Building Bazley's bound for ¹Σg⁺, ³Σu⁺ and ¹Σu⁺ in He₄⁶⁺ (line, R = 1.25 bohr)

Two electrons move in the continuum around fixed nuclei: He(1), He(2), He(3) and He(4) lie on a line in that order, with spacing R, where R = 1.25. In atomic units Ĥ = h₁ + h₂ + 1/r₁₂, with h = −∇²/2 − 2/r_He(1) − 2/r_He(2) − 2/r_He(3) − 2/r_He(4). Energies omit the nuclear repulsion, 3·4/1.25 + 2·4/2.5 + 4/3.75 ≈ 13.867. The point group is D∞h, of whose rotations about the z axis only multiples of 45° are used to sort the states. In each of the sectors ¹Σg⁺ (totally symmetric), ³Σu⁺ (transforming like z) and ¹Σu⁺, the levels are E₀ ≤ E₁ ≤ …, with each multiplet counted once. Which configurations carry the lower bound on E₀?

Bounds are rounded outwards (lower ones down, upper ones up). Gaps and percentages come from the printed numbers.

The states of h below −2.14 are counted by the eigenvalues above 1 of its Birman–Schwinger kernel. Expanding that in 1540 Sturmians, with a bound on the rest, shows that eigenvalue number 16 is at most 0.956, so there are only 15: 4×σg + 3×σu + 2×πu + πg + δg. Gaussian orbitals |i⟩ approximate those, and πu + 2×σg + πg more, marked °, allow for correlation. Bounds on their residuals prove h ≥ Σ eᵢ|i⟩⟨i| − 2.14(1 − P), where P projects on all 21. These are the main ones used below, with their radius about the centre of charge, their mean inverse distance from each kind of centre (which shows where they sit) and their e:

orbital | √⟨r²⟩ | ⟨1/r_He(1)⟩ | ⟨1/r_He(2)⟩ | e
1σg | 0.979 | 0.63 | 1.48 | −6.315
1σu | 1.40 | 0.86 | 1.18 | −5.562
2σg | 1.84 | 1.16 | 0.74 | −4.654
2σu | 1.78 | 1.03 | 1.03 | −4.048
1πu | 1.5 | 0.50 | 0.78 | −3.549
1πg | 2.0 | 0.55 | 0.62 | −2.889
3σg | 2.0 | 0.44 | 0.66 | −2.884
4σg | 2.7 | 0.55 | 0.57 | −2.247
5σg° | 2.1 | 0.78 | 1.08 | −1.702
6σg° | 2.0 | 0.67 | 1.04 | −1.316

Without repulsion a configuration has its bare energy, the sum of its e. A state with an electron outside P is only known to lie above −6.315 − 2.14 = −8.455, a ceiling on every bound from these orbitals. Bazley's projection restores part of the repulsion: by Cauchy–Schwarz, 1/r₁₂ is at least the operator that is (Q r₁₂ Q)⁻¹ on a set Q of configurations and 0 elsewhere, so that replacement lowers every level. A bound is set either by an eigenvalue of the matrix inside Q or by something left outside. Q starts from the lowest configuration. Each later step adds the lowest one outside if that holds the bound down, and otherwise the one that gains most at that step. The first few give a certificate: with their bare energies D on a diagonal and a rounded matrix M ≥ Q r₁₂ Q, completing squares in D + M⁻¹ − x leaves as many negative ones as there are eigenvalues below x. That is done with the exact M⁻¹ and shown rounded, without terms under 0.0005, and rounding M and x can leave it a little below the table's row for the same configurations. The conclusions use each table's last row, and not these short certificates.

¹Σg⁺ has 6·7/2 (σg⊗σg) + 3·4/2 (σu⊗σu) + 3·4/2 (πu⊗πu) + 2·3/2 (πg⊗πg) + 1·2/2 (δg⊗δg) = 37 configurations. From above, 256 correlated Gaussians give −11.6762, which leaves 0.9538 to recover from bare (1σg)².

added to Q | its bare energy | bound set by | E₀ ≥ | recovered
(1σg)² | −6.315 − 6.315 = −12.630 | Q's matrix | −11.826 | 84.3%
(1σu)² | −5.562 − 5.562 = −11.124 | Q's matrix | −11.795 | 87.5%
1σg 2σg | −6.315 − 4.654 = −10.969 | Q's matrix | −11.774 | 89.7%
1σg 3σg | −6.315 − 2.884 = −9.199 | Q's matrix | −11.765 | 90.7%
1σu 2σu | −5.562 − 4.048 = −9.610 | Q's matrix | −11.756 | 91.6%
1σg 6σg° | −6.315 − 1.316 = −7.631 | Q's matrix | −11.749 | 92.4%
(1πu)² | −3.549 − 3.549 = −7.098 | Q's matrix | −11.744 | 92.9%
all 37 |  | Q's matrix | −11.720 | 95.4%

For the first three, with x = −11.775:

rows of M | rows of M⁻¹, to four decimals | diagonal of D + M⁻¹ − x
1.243  −0.386  0.356 | 0.8900  0.1589  −0.1261 | 0.0350
−0.386  1.744  −0.526 | 0.1589  0.6556  0.1559 | 1.3066
0.356  −0.526  1.849 | −0.1261  0.1559  0.6095 | 1.4155

The quadratic form is about 1.415(v₃ − 0.089v₁ + 0.110v₂)² + 1.289(v₂ + 0.134v₁)² + 0.0006v₁². Outside Q nothing is below 1σu 2σu at −9.610, so E₀ ≥ −11.775, against the table's −11.774.

³Σu⁺ has 6·3 (σg⊗σu) + 3·2 (πu⊗πg) = 24 configurations. From above, 256 correlated Gaussians give −11.3004, which leaves 0.5766 to recover from bare 1σg 1σu.

added to Q | its bare energy | bound set by | E₀ ≥ | recovered
1σg 1σu | −6.315 − 5.562 = −11.877 | Q's matrix | −11.358 | 90.0%
1σu 2σg | −5.562 − 4.654 = −10.216 | Q's matrix | −11.333 | 94.3%
1σg 2σu | −6.315 − 4.048 = −10.363 | Q's matrix | −11.325 | 95.7%
2σg 2σu | −4.654 − 4.048 = −8.702 | Q's matrix | −11.321 | 96.4%
1σu 4σg | −5.562 − 2.247 = −7.809 | Q's matrix | −11.319 | 96.8%
2σu 4σg | −4.048 − 2.247 = −6.295 | Q's matrix | −11.318 | 96.9%
1σu 5σg° | −5.562 − 1.702 = −7.264 | Q's matrix | −11.317 | 97.1%
all 24 |  | Q's matrix | −11.311 | 98.2%

For the first three, with x = −11.326:

rows of M | rows of M⁻¹, to four decimals | diagonal of D + M⁻¹ − x
1.927  −0.546  0.342 | 0.5641  0.1109  −0.0776 | 0.0131
−0.546  2.474  −0.434 | 0.1109  0.4432  0.0828 | 1.5532
0.342  −0.434  1.865 | −0.0776  0.0828  0.5697 | 1.5327

The quadratic form is about 1.553(v₂ + 0.071v₁ + 0.053v₃)² + 1.528(v₃ − 0.055v₁)² + 0.0007v₁². Outside Q nothing is below 2σg 2σu at −8.702, so E₀ ≥ −11.326, against the table's −11.325.

¹Σu⁺ has 6·3 (σg⊗σu) + 3·2 (πu⊗πg) = 24 configurations. From above, 256 correlated Gaussians give −10.8456, which leaves 1.0314 to recover from bare 1σg 1σu.

added to Q | its bare energy | bound set by | E₀ ≥ | recovered
1σg 1σu | −6.315 − 5.562 = −11.877 | Q's matrix | −11.011 | 84.0%
1σg 2σu | −6.315 − 4.048 = −10.363 | Q's matrix | −10.966 | 88.3%
1σu 3σg | −5.562 − 2.884 = −8.446 | Q's matrix | −10.958 | 89.1%
1σu 5σg° | −5.562 − 1.702 = −7.264 | Q's matrix | −10.952 | 89.7%
1πu 1πg | −3.549 − 2.889 = −6.438 | Q's matrix | −10.947 | 90.2%
1σu 2σg | −5.562 − 4.654 = −10.216 | Q's matrix | −10.942 | 90.7%
1σu 4σg | −5.562 − 2.247 = −7.809 | Q's matrix | −10.936 | 91.2%
all 24 |  | Q's matrix | −10.910 | 93.8%

For the first three, with x = −10.959:

rows of M | rows of M⁻¹, to four decimals | diagonal of D + M⁻¹ − x
1.154  −0.442  −0.152 | 0.9680  0.2408  0.0698 | 0.0500
−0.442  1.791  −0.050 | 0.2408  0.6186  0.0296 | 1.2146
−0.152  −0.050  2.279 | 0.0698  0.0296  0.4441 | 2.9571

The quadratic form is about 2.957(v₃ + 0.024v₁ + 0.010v₂)² + 1.214(v₂ + 0.198v₁)² + 0.0009v₁². Outside Q nothing is below 1σu 2σg at −10.216, so E₀ ≥ −10.959, against the table's −10.958.

Taking out of the full Q every configuration with an orbital of one symmetry lowers the bounds by:

orbitals | ¹Σg⁺ | ³Σu⁺ | ¹Σu⁺
σg | 0.910 (to bare (1σg)²) | 0.566 (to bare 1σg 1σu) | 0.967 (to bare 1σg 1σu)
σu | 0.039 | 0.566 (to bare 1σg 1σu) | 0.967 (to bare 1σg 1σu)
πu | 0.014 | 0.002 | 0.017
πg | 0.002 | 0.002 | 0.017
δg | under 0.001 | unused | unused

The full bounds took 12 s. In the vector that attains each (uncertified), the slack comes from the projected repulsion and from replacing h by e. Those two parts reach from the unrounded bound up to that vector's own true energy, and so need not add up to the gap to the Gaussians' upper bound. That gap is also given relative to the ionization energy (the ion's ground energy, from a separate trial function, less this level's upper bound: −6.314 + 11.676 = 5.362 for ¹Σg⁺, −6.314 + 11.300 = 4.986 for ³Σu⁺, −6.314 + 10.845 = 4.531 for ¹Σu⁺).

sector | leading weights | true − projected repulsion | ⟨h₁ + h₂⟩ − bare | gap
¹Σg⁺ | (1σg)² 0.948, (1σu)² 0.030, 1σg 2σg 0.018 | 0.8753 − 0.8232 = 0.0521 | 0.0025 | 0.0438 (0.82%)
³Σu⁺ | 1σg 1σu 0.987, 1σu 2σg 0.0080, 1σg 2σu 0.0037 | 0.5544 − 0.5453 = 0.0091 | 0.0020 | 0.0106 (0.21%)
¹Σu⁺ | 1σg 1σu 0.945, 1σg 2σu 0.045, 1σu 2σg 0.0060 | 0.9610 − 0.8773 = 0.0837 | 0.0024 | 0.0644 (1.4%)